The transverse-field Ising model on a 10-site fragment of the honeycomb lattice, at Γ = 1

With Pauli matrices on 10 sites, H = C − Γ Σ Xᵢ and C = Σ J ZᵢZⱼ over 9 bonds:
J = 1 on 1–2, 2–3, 3–6, 4–5, 4–7, 6–7, 6–8, 8–9, 9–10
Bound the lowest energy E₀.

Bounds are rounded outwards (lower ones down, upper ones up), and the values g(b) are rounded down before they are summed. Errors come from the printed bounds.

C is least, −9, in 2 configurations, such as {2,4,6,9} down. So −9 − 10×1 = −19 ≤ E₀ ≤ −10, the energy with every X = 1. Give each site half of its bonds' energy, of size at most ½Σ|J|. Xᵢ anticommutes with that, so E₀ ≥ −3×√(1² + 0.5²) − 6×√(1² + 1²) − √(1² + 1.5²) ≥ −13.643.

No off-diagonal element is positive, so E₀ ≥ min Hψ/ψ over configurations, for any ψ > 0 (Barta). Take ψ = r^(C/2) with r = 0.647. If flipping site i raises C by 2bᵢ, then Hψ/ψ = Σ g(bᵢ) with g(b) = −b/2 − 0.647ᵇ, which is at least −1.771 at b = 3, −1.419 at 2, −1.147 at 1, −1 at 0, −1.046 at −1, −1.389 at −2, −2.193 at −3. The worst configuration at each value of C:
C | configurations | down spins of the worst | Hψ/ψ
−9 | 2 | {2,4,6,9} | g(3) + 6g(2) + 3g(1) ≥ −13.726
−7 | 18 | {1,3,5,7,8} | g(3) + 5g(2) + 2g(1) + g(0) + g(−1) ≥ −13.206
−5 | 72 | {2,4,6} | g(3) + 4g(2) + 2g(1) + g(0) + g(−1) + g(−2) ≥ −13.176
−3 | 168 | {1,3,5,7} | 4g(2) + 3g(1) + g(−1) + 2g(−2) ≥ −12.941
−1 | 252 | {1,4,9} | 2g(2) + 3g(1) + 3g(0) + g(−2) + g(−3) ≥ −12.861
1 | 252 | {2,4} | 2g(2) + 2g(1) + 2g(0) + g(−1) + 2g(−2) + g(−3) ≥ −13.149
3 | 168 | {1,4} | g(2) + 2g(1) + 2g(0) + g(−1) + 3g(−2) + g(−3) ≥ −13.119
5 | 72 | {2} | g(2) + g(1) + g(0) + 2g(−1) + 4g(−2) + g(−3) ≥ −13.407
7 | 18 | {1} | g(1) + g(0) + 2g(−1) + 5g(−2) + g(−3) ≥ −13.377
9 | 2 | {} | 3g(−1) + 6g(−2) + g(−3) ≥ −13.665
So Barta's bound is E₀ ≥ −13.726.

The eigenvector certifies −12.43118 ≤ E₀ ≤ −12.43117. It has mean X ≈ 0.72, and weight ≈ 0.19 on the 2 minima of C. Optimized Barta and Rayleigh bounds, with sizes counted after symmetry, and errors from that upper end relative to the 2.43117 that it gains below −10:
  log ψ ∝ C (1 parameter): −13.715 (53%) and −12.247 (7.6%)
  a weight per bond (3 parameters): −13.580 (47%) and −12.254 (7.3%)
  + ZᵢZⱼ at distance 2 (6 parameters, 0.1 s): −12.849 (17%) and −12.385 (1.9%)
  + all ZᵢZⱼ (12 parameters): −12.641 (8.6%) and −12.420 (0.46%)
  + any function of each bᵢ (13 parameters): −12.608 (7.3%) and −12.4232 (0.33%)
Minimizing ⟨H⟩ subject only to ⟨O†O⟩ ≥ 0 needs no enumeration. It gives −12.700 (11%; 40 moments) with O spanned by 1 and single Paulis, −12.700 (11%; 61 moments) with bond ZZ too and −12.460 (1.2%; 243 moments, 0.3 s) with all bond strings.

The two simple lower bounds at other fields, each retuned:
Γ | anticommutation ≥ | r | Barta ≥ | E₀ ≤
0.25 | −9.39 | 0.365 | −9.49 | −9.19
3 | −31.46 | 0.8492 | −31.47 | −30.75
10 | −100.45 | 0.9513 | −100.46 | −100.22